Three strictly correlated electrons in a dot of 9 squares

In the continuous plane, the density ρ is constant on unit squares, listed with their lowest corners: A (1,0) 0.2, B (0,1) 0.3, C (1,1) 0.3, D (2,1) 0.3, E (0,2) 0.6, F (1,2) 0.4, G (2,2) 0.5, H (3,2) 0.3, J (4,2) 0.1. Pairs at distance d repel with w = 1/d. V is the least mean repulsion of any plan, a joint distribution of the 3 positions with density ρ.

Bounds on V are rounded outwards (lower ones down, upper ones up). Gaps come from the printed numbers.

With ∫rρ = (5.3, 6.2) and ∫r²ρ = 27.400, the mean d² of a pair is at most (27.400 − 66.53/3) ≈ 5.223, which would need a fixed centre of mass. As w is falling and convex in d², V ≥ 1.312.

A plan on cell centres becomes a continuous one, with the same distances, when all particles slide together across their cells. This one gives V ≤ 1.647:
probability | cells | d² | repulsion, rounded
0.2 | AEG | 5, 5, 4 | 0.447 + 0.447 + 0.500 = 1.394
0.1 | BDF | 4, 2, 2 | 0.500 + 0.707 + 0.707 = 1.914
0.2 | BFH | 2, 10, 4 | 0.707 + 0.316 + 0.500 = 1.523
0.3 | CEG | 2, 2, 4 | 0.707 + 0.707 + 0.500 = 1.914
0.1 | DEH | 5, 2, 9 | 0.447 + 0.707 + 0.333 = 1.487
0.1 | DFJ | 2, 5, 9 | 0.707 + 0.447 + 0.333 = 1.487

For a lower bound, take any plan and round each coordinate up or down at random, independently and without bias, to a mesh of spacing h. That adds a variance of h²/6 on average, so if w″ ≤ κ the repulsion rises by at most κh²/6 for each pair and axis, or κh² in all. Lowering 1/d to (3c² − d²)/(2c³) for d < c makes κ = 2/c³. Whatever the plan, each cell's weight goes equally to its corners, giving node occupations m. So for any potential u on the nodes, the rounded plan costs at least the mesh bound, Σmu + min(repulsion − Σu), minimized over all their configurations. For h = 1 and c = 2.2, with an optimal u rounded:
y = 0, x = 1, 2: m = 0.05, 0.05; u = 0.225, 0.279
y = 1, x = 0, 1, 2, 3: m = 0.075, 0.2, 0.2, 0.075; u = 0.262, 0.479, 0.513, 0.355
y = 2, x = 0, 1, 2, 3, 4, 5: m = 0.225, 0.4, 0.375, 0.275, 0.1, 0.025; u = 0.375, 0.609, 0.694, 0.503, 0.239, 0.025
y = 3, x = 0, 1, 2, 3, 4, 5: m = 0.15, 0.25, 0.225, 0.2, 0.1, 0.025; u = 0.299, 0.516, 0.59, 0.432, 0.205, 0
Rounded down, Σmu is 1.4344 and the minimum is −0.1108, with particles at (2, 2), (2, 2) and (0, 3).

Finer meshes, with upper bounds from sliding plans across cells of side h (the best of which stands for V in gap/V), give
h | nodes | c | mesh bound | κh², rounded up | V ≥ | V ≤ | gap/V | time
1 | 18 | 2.2 | 1.323 | 0.188 | 1.135 | 1.647 | 34% | 0.02 s
1/2 | 53 | 1.9 | 1.427 | 0.073 | 1.354 | 1.537 | 12% | 0.06 s
1/3 | 106 | 1.8 | 1.456 | 0.039 | 1.417 | 1.520 | 6.8% | 0.2 s
1/4 | 177 | 1.7 | 1.475 | 0.026 | 1.449 | 1.514 | 4.3% | 0.8 s
1/6 | 373 | 1.6 | 1.490 | 0.014 | 1.476 | 1.509 | 2.2% | 7 s

Averages over the finest plan (uncertified):
one electron in | the others' centre | nearest neighbour
A, around (1.5, 0.5) | (1.7, 2.4) | 2.0
B, around (0.5, 1.5) | (2.4, 2.2) | 1.7
C, around (1.5, 1.5) | (1.8, 2.6) | 1.7
D, around (2.5, 1.5) | (1.4, 2.3) | 1.7
E, around (0.5, 2.5) | (2.4, 2.0) | 1.7
F, around (1.5, 2.5) | (1.8, 1.7) | 1.6
G, around (2.5, 2.5) | (1.3, 1.8) | 1.7
H, around (3.5, 2.5) | (1.1, 2.0) | 2.0
J, around (4.5, 2.5) | (1.4, 2.1) | 2.5